A spin-4 Bose gas with collision energies 5, 9, 5, 0, 6: bounds for all particle numbers

N bosons of spin f = 4 share one spatial mode, so each has 9 states. With n_F the number of pairs of total spin F = 0, 2, 4, 6, 8,
H = 5 n₀ + 9 n₂ + 5 n₄ + 6 n₈.
Bound the ground-state energy E_N for every N, and the energy per pair e = lim 2E_N/N².

After allowing for any numerical error, bounds are rounded outwards (lower ones down, upper ones up), and the certificate's constant and x_F terms down. Gaps and percentages come from the printed numbers.

The energy per pair is linear in the fractions x_F of pairs with each F, and any condensate bounds it from above. In one Zeeman state the x_F are squared Clebsch–Gordan coefficients, and the energies are about 6 for |4⟩, 3.2 for |3⟩, 4.158 for |2⟩, 5.197 for |1⟩ and 4.948 for |0⟩. The lowest has x = (0, 0, 0, 7/15, 8/15). Among all superpositions of two Zeeman states, the following have the two lowest interior minima. The state √p |4⟩ + √(1 − p) |1⟩ has 6 p² + (5202/1001) (1 − p)² + (12/5) p(1 − p), which is at most 3.381 at p = 0.454. The state √p |4⟩ + √(1 − p) |0⟩ has at most 6 p² + 4.9479 (1 − p)² + (412/143) p(1 − p), which is at most 3.423 at p = 0.435. A search over all 9 amplitudes finds nothing below the best of these, so e ≤ 3.200, with x ≈ (0, 0, 0, 0.467, 0.533).

For k = 1, …, 8, the rank-k multipole's square, N + 2 Σ R_k(F) n_F with the 6j symbol R_k(F) = 9{4 4 F; 4 4 k}, isn't negative. So G_k = Σ R_k(F) x_F ≥ −1/(N − 1), which tends to 0. Minimizing over the x_F under such conditions bounds e from below. Start from e ≥ 0 at x₆ = 1, and each time impose the violated one that gains most. Bounds come from the unrounded minima.
1. G₂ = (1540 x₀ + 883 x₂ − 230 x₄ − 791 x₆ + 784 x₈)/1540 is −0.514 there. Imposing G₂ ≥ 0 gives e ≥ 1.696, at x₀ = 113/333 and x₆ = 220/333. In its place, G₃ (which was −0.15) would give 1.229.
2. G₇ = (−1430 x₀ + 364 x₂ + 560 x₄ + 76 x₆ + x₈)/1430 is −0.304 there. Imposing G₇ ≥ 0 gives e ≥ 2.906, at x₀ ≈ 0.027, x₆ ≈ 0.511 and x₈ ≈ 0.462. In its place, G₃ (which was −0.44) would give 2.877, G₁ (which was −0.31) would give 2.246 and G₅ (which was −0.061) would give 1.978.
All 8 now hold. As Σ x_F = 1,
5 x₀ + 9 x₂ + 5 x₄ + 6 x₈ ≥ 2.9062 + 6.07 G₂ + 3.98 G₇ + 0.0038 x₀ + 1.6003 x₂ + 1.4417 x₄,
so for every N, 2.9062 N(N − 1) − 10.05 N ≤ 2E_N ≤ (16/5) N(N − 1). This certificate is rounded.

Unrounded, the best condensate has G₁ ≈ 0.45, G₂ ≈ 0.032, G₃ ≈ 0.064, G₄ ≈ 0.22, G₅ ≈ 0.21, G₆ ≈ 0.10, G₇ ≈ 0.025, G₈ ≈ 0.0026. Its excess of 0.2938 over 2.9062 comes from the certificate's terms (multiplier times value in the unrounded state), led by 6.07·0.0318 for G₂ (66%) and 3.98·0.0252 for G₇ (34%).

Any q of the bosons have at least the q-particle ground energy, so that energy per pair also bounds e. It can be taken for the plain H, or after subtracting the best multiples of the G_k.
q | levels | e ≥, plain | e ≥, with G_k | gap | time
2 | 5 | 0.000 | 2.906 | 25% | <1 ms
3 | 13 | 1.599 | 2.926 | 23% | 80 ms
4 | 33 | 2.133 | 2.926 | 23% | 0.1 s
6 | 151 | 2.559 | 2.945 | 22% | 0.2 s
8 | 526 | 2.742 | 2.962 | 20% | 0.4 s
Gaps are shares of 197/45 − 3.200, the gain over the mean pair energy. So 2.962 ≤ e ≤ 3.200, with the lower bound from the row q = 8, whose own certificate isn't printed. With the energy capped at that upper bound, the linear program proves that the optimal condensate has x₀ ≤ 0.102 and a spin per boson, √(20 G₁), of 0.89 to 3.00.

At finite N, the bounds on E_N are:
N | ≥ (same certificate) | ≥ (linear program at this N) | ≤ (diagonalization) | ≤ (condensate)
6 | 13.4 | 20.7 | 38.5 | 48.0
8 | 41.1 | 50.6 | 76.9 | 89.6
9 | 59.3 | 69.9 | 100.9 | 115.2
12 | 131.5 | 145.0 | 192.1 | 211.2
16 | 268.3 | 285.4 | 358.5 | 384.0